How a Zeeman field on Al polarizes the rest of HAlO

HAlO is linear, in the order H–Al–O along z. It has Al–H = 1.57 Å and Al–O = 1.60 Å. Ĥ is the Coulomb Hamiltonian of 10 electrons (12 more are frozen) in 9 orbitals: 5σ² 6σ² 7σ² 2π⁴ of Hartree–Fock (RHF) in cc-pVDZ, and the 4 virtual combinations closest to the STO-3G space. Its rounded integrals define a finite-basis problem, not the continuum one. Energies are in Eh, with totals counted from E(RHF) = −317.315 Eh. The Fock levels are 5σ −1.162 (85% on O), 6σ −0.565 (51% on H), 7σ −0.445 (75% on O), 2π −0.397 (86% on O), 3π 0.228 (86% on Al), 8σ 0.230 (58% on Al) and 9σ 0.725 (68% on Al). Percentages are uncertified weights of orbitals on atoms and, below, of vectors in excitations i → a of the RHF determinant (only the largest are listed).

ψ is the lowest of 1436 ¹A₁ states (in C₂v), with energy E₀. Let O_b be the valence spin S_z on atom b, in Löwdin-orthogonalized projections of the valence STO-3G functions. Adding −εO_a to Ĥ, where a is Al, changes ⟨O_b⟩ by εR_b to first order. Bound R_b, first when b is O. Bounds are rounded outwards. Widths are taken from the printed bounds; other table entries, intermediate steps and diagnostics use unrounded values.

As an exception, the self-response's ratio to the uncoupled one comes from the printed numbers. Its range is rounded outwards.

R_b = 2⟨f|K⁻¹|g⟩, where K = Ĥ − E₀, and f and g are O_aψ and O_bψ, both triplets. An untimed diagonalization, then verified, supplies ψ and the gap in K ⪰ Δ for each symmetry in which f has a part:
symmetry | states | lowest state | Δ | f consists of | ‖f‖ | ‖g‖ | ⟨f, g⟩
³A₁ | 1880 | 86% 2π → 3π | 0.237 | 38% 2π → 3π and 26% 6σ → 8σ | 0.674 | 0.5586 | −0.3095

For any x and y, with residuals r = f − Kx and s = g − Ky, J = ⟨f, y⟩ + ⟨x, s⟩ is off by ⟨r|K⁻¹|s⟩. As ‖2K⁻¹ − 1/Δ‖ ≤ 1/Δ, R_b lies in 2J + (⟨r, s⟩ ± ‖r‖‖s‖)/Δ (Barnsley–Robinson). With x = y = 0 this is (−0.3095 ± 0.6740×0.5586)/0.237 ≈ [−2.90, 0.29]. Taking x = f/ω, with f's mean excitation energy ω = 0.422, and y likewise, gives −1.5043 + (−0.2434 ± 0.5120×0.5142)/0.237 ≈ [−3.65, −1.42]. Later rows make J stationary in larger spaces: the span of O_cψ over all atoms c, or excitations of the determinant. Widths are relative to the uncertified R_b = −2.16.
x and y | dimension | ms | 2J | centre shift | ± | R_b | relative width | R_a
x = y = 0 | 0 | 8 | 0 | −1.306 | 1.589 | [−2.90, 0.29] | 148% | [0.00, 3.84]
x ∝ f, y ∝ g | 1 | 14 | −1.504 | −1.027 | 1.111 | [−3.65, −1.42] | 103% | [2.15, 4.37]
span of all O_cψ | 2 | 14 | −1.505 | −1.055 | 1.131 | [−3.70, −1.42] | 106% | [2.15, 4.45]
singles | 8 | 38 | −1.559 | −1.651 | 1.891 | [−5.11, −1.31] | 176% | [2.11, 6.36]
up to doubles | 73 | 41 | −1.856 | −0.886 | 1.117 | [−3.86, −1.62] | 104% | [2.42, 5.25]
up to triples | 373 | 30 | −2.107 | −0.276 | 0.321 | [−2.71, −2.06] | 30% | [2.82, 3.57]
up to quadruples | 972 | 58 | −2.1541 | −0.0312 | 0.039 | [−2.225, −2.146] | 3.7% | [2.88, 2.99]
up to quintuples | 1568 | 130 | −2.1585 | −0.0049 | 0.0073 | [−2.171, −2.156] | 0.69% | [2.888, 2.912]

For all atoms, beside the uncertified sum over uncoupled RHF orbitals:
b | bonds from Al | ⟨f, g⟩ | uncoupled | x ∝ f, y ∝ g | span of all O_cψ | up to quintuples | first of all the trial spaces to fix the sign
Al | 0 | 0.4543 | 0.842 | [2.15, 4.37] | [2.15, 4.45] | [2.888, 2.912] | x ∝ f, y ∝ g
H | 1 | −0.1448 | −0.255 | [−1.17, −0.34] | [−1.16, −0.32] | [−0.746, −0.728] | x ∝ f, y ∝ g
O | 1 | −0.3095 | −0.587 | [−3.65, −1.42] | [−3.70, −1.42] | [−2.171, −2.156] | x ∝ f, y ∝ g

The signs provably alternate with the number of bonds. By the best bounds on R_a, the self-response is 3.42 to 3.46 times the uncoupled one.